Testing eight moments of two boson modes

The a are boson annihilation operators. Does any state have these means?
  (a) ⟨a₁†a₁⟩ = 0.4, ⟨a₂†a₁⟩ = 0.3, ⟨a₂†a₂⟩ = 0.4, ⟨a₁†²a₁²⟩ = 0.2, ⟨a₂†²a₂²⟩ = 0, ⟨a₂†²a₁a₂⟩ = 0.2, ⟨a₁†a₂†a₁²⟩ = −0.1, ⟨a₁†a₂†a₁a₂⟩ = 0.3
  (b) ⟨a₁†a₁⟩ = 1.46, ⟨a₂†a₁⟩ = 0.72, ⟨a₂†a₂⟩ = 0.5, ⟨a₁†²a₁²⟩ = 1.28, ⟨a₂†²a₂²⟩ = 0.32, ⟨a₂†²a₁a₂⟩ = 0.24, ⟨a₁†a₂†a₁²⟩ = 0.48, ⟨a₁†a₂†a₁a₂⟩ = 0.18
  (c) ⟨a₁†a₁⟩ = 0.85, ⟨a₂†a₁⟩ = −0.4, ⟨a₂†a₂⟩ = 1, ⟨a₁†²a₁²⟩ = 0, ⟨a₂†²a₂²⟩ = 0.2, ⟨a₂†²a₁a₂⟩ = −0.4, ⟨a₁†a₂†a₁²⟩ = 0.1, ⟨a₁†a₂†a₁a₂⟩ = 0.8
  (d) ⟨a₁†a₁⟩ = 0.25, ⟨a₂†a₁⟩ = −0.45, ⟨a₂†a₂⟩ = 2.25, ⟨a₁†²a₁²⟩ = 0.2, ⟨a₂†²a₂²⟩ = 1.9, ⟨a₂†²a₁a₂⟩ = −0.1, ⟨a₁†a₂†a₁²⟩ = 0.3, ⟨a₁†a₂†a₁a₂⟩ = 0

(a) For A = x₁·a₁†a₁ + x₂·a₂†a₁ + x₃·a₂†a₂ with real x, every state has ⟨A†A⟩ = xᵀMx ≥ 0. Here Mᵢⱼ is the real part of ⟨Oᵢ†Oⱼ⟩, for the operators O in A. The given means are real, so the adjoint of each operator has the same mean:
  M₁₁ = ⟨a₁†a₁⟩ + ⟨a₁†²a₁²⟩; M₁₂ = ⟨a₁†a₂†a₁²⟩; M₁₃ = ⟨a₁†a₂†a₁a₂⟩
  M₂₂ = ⟨a₁†a₁⟩ + ⟨a₁†a₂†a₁a₂⟩; M₂₃ = ⟨a₂†a₁⟩ + ⟨a₂†²a₁a₂⟩
  M₃₃ = ⟨a₂†a₂⟩ + ⟨a₂†²a₂²⟩
With the given numbers, M = [[0.6, −0.1, 0.3], [−0.1, 0.7, 0.5], [0.3, 0.5, 0.4]]. No principal 2 × 2 minor is negative. Completing squares,
  10xᵀMx = (1/4)(3x₁ + 5x₂ + 4x₃)² + (1/12)(−19x₁ + 3x₂)² − (79/3)x₁².

The squared forms are independent, so a negative coefficient makes xᵀMx negative for some x, and no state has these means. For example, A = a₂†a₁ + a₁†a₁ − a₂†a₂ demands −2⟨a₂†a₁⟩ + 2⟨a₁†a₁⟩ + ⟨a₂†a₂⟩ − 2⟨a₂†²a₁a₂⟩ − ⟨a₁†a₂†a₁a₂⟩ + 2⟨a₁†a₂†a₁²⟩ + ⟨a₁†²a₁²⟩ + ⟨a₂†²a₂²⟩ ≥ 0, but −2·0.3 + 2·0.4 + 0.4 − 2·0.2 − 0.3 + 2·(−0.1) + 0.2 = −0.1.

(b) With the given numbers, M = [[2.74, 0.48, 0.18], [0.48, 1.64, 0.96], [0.18, 0.96, 0.82]]. Completing squares,
  50xᵀMx = (2/41)(12x₁ + 41x₂ + 24x₃)² + (1/41)(−9x₁ + 23x₃)² + 128x₁².

No square has a negative coefficient, which proves nothing by itself. But the means are those of (−1 + 3a₁†a₂† + 4a₁†² + 2a₂†²)|0⟩, of squared norm 50.

(c) With the given numbers, M = [[0.85, 0.1, 0.8], [0.1, 1.65, −0.8], [0.8, −0.8, 1.2]]. Completing squares,
  20xᵀMx = (8/3)(2x₁ − 2x₂ + 3x₃)² + (19/3)(x₁ + 2x₂)² − 3x₂².

No state has these means: A = −a₂†a₁ + 2a₁†a₁ − 2a₂†a₂ demands 4⟨a₂†a₁⟩ + 5⟨a₁†a₁⟩ + 4⟨a₂†a₂⟩ + 4⟨a₂†²a₁a₂⟩ − 7⟨a₁†a₂†a₁a₂⟩ − 4⟨a₁†a₂†a₁²⟩ + 4⟨a₁†²a₁²⟩ + 4⟨a₂†²a₂²⟩ ≥ 0, but 4·(−0.4) + 5·0.85 + 4 + 4·(−0.4) − 7·0.8 − 4·0.1 + 4·0.2 = −0.15.

(d) With the given numbers, M = [[0.45, 0.3, 0], [0.3, 0.25, −0.55], [0, −0.55, 4.15]]. Completing squares,
  20xᵀMx = (3x₁ + 2x₂)² + (x₂ − 11x₃)² − 38x₃².

No state has these means: A = −5a₂†a₁ + 3a₁†a₁ − a₂†a₂ demands 10⟨a₂†a₁⟩ + 34⟨a₁†a₁⟩ + ⟨a₂†a₂⟩ + 10⟨a₂†²a₁a₂⟩ + 19⟨a₁†a₂†a₁a₂⟩ − 30⟨a₁†a₂†a₁²⟩ + 9⟨a₁†²a₁²⟩ + ⟨a₂†²a₂²⟩ ≥ 0, but 10·(−0.45) + 34·0.25 + 2.25 + 10·(−0.1) − 30·0.3 + 9·0.2 + 1.9 = −0.05.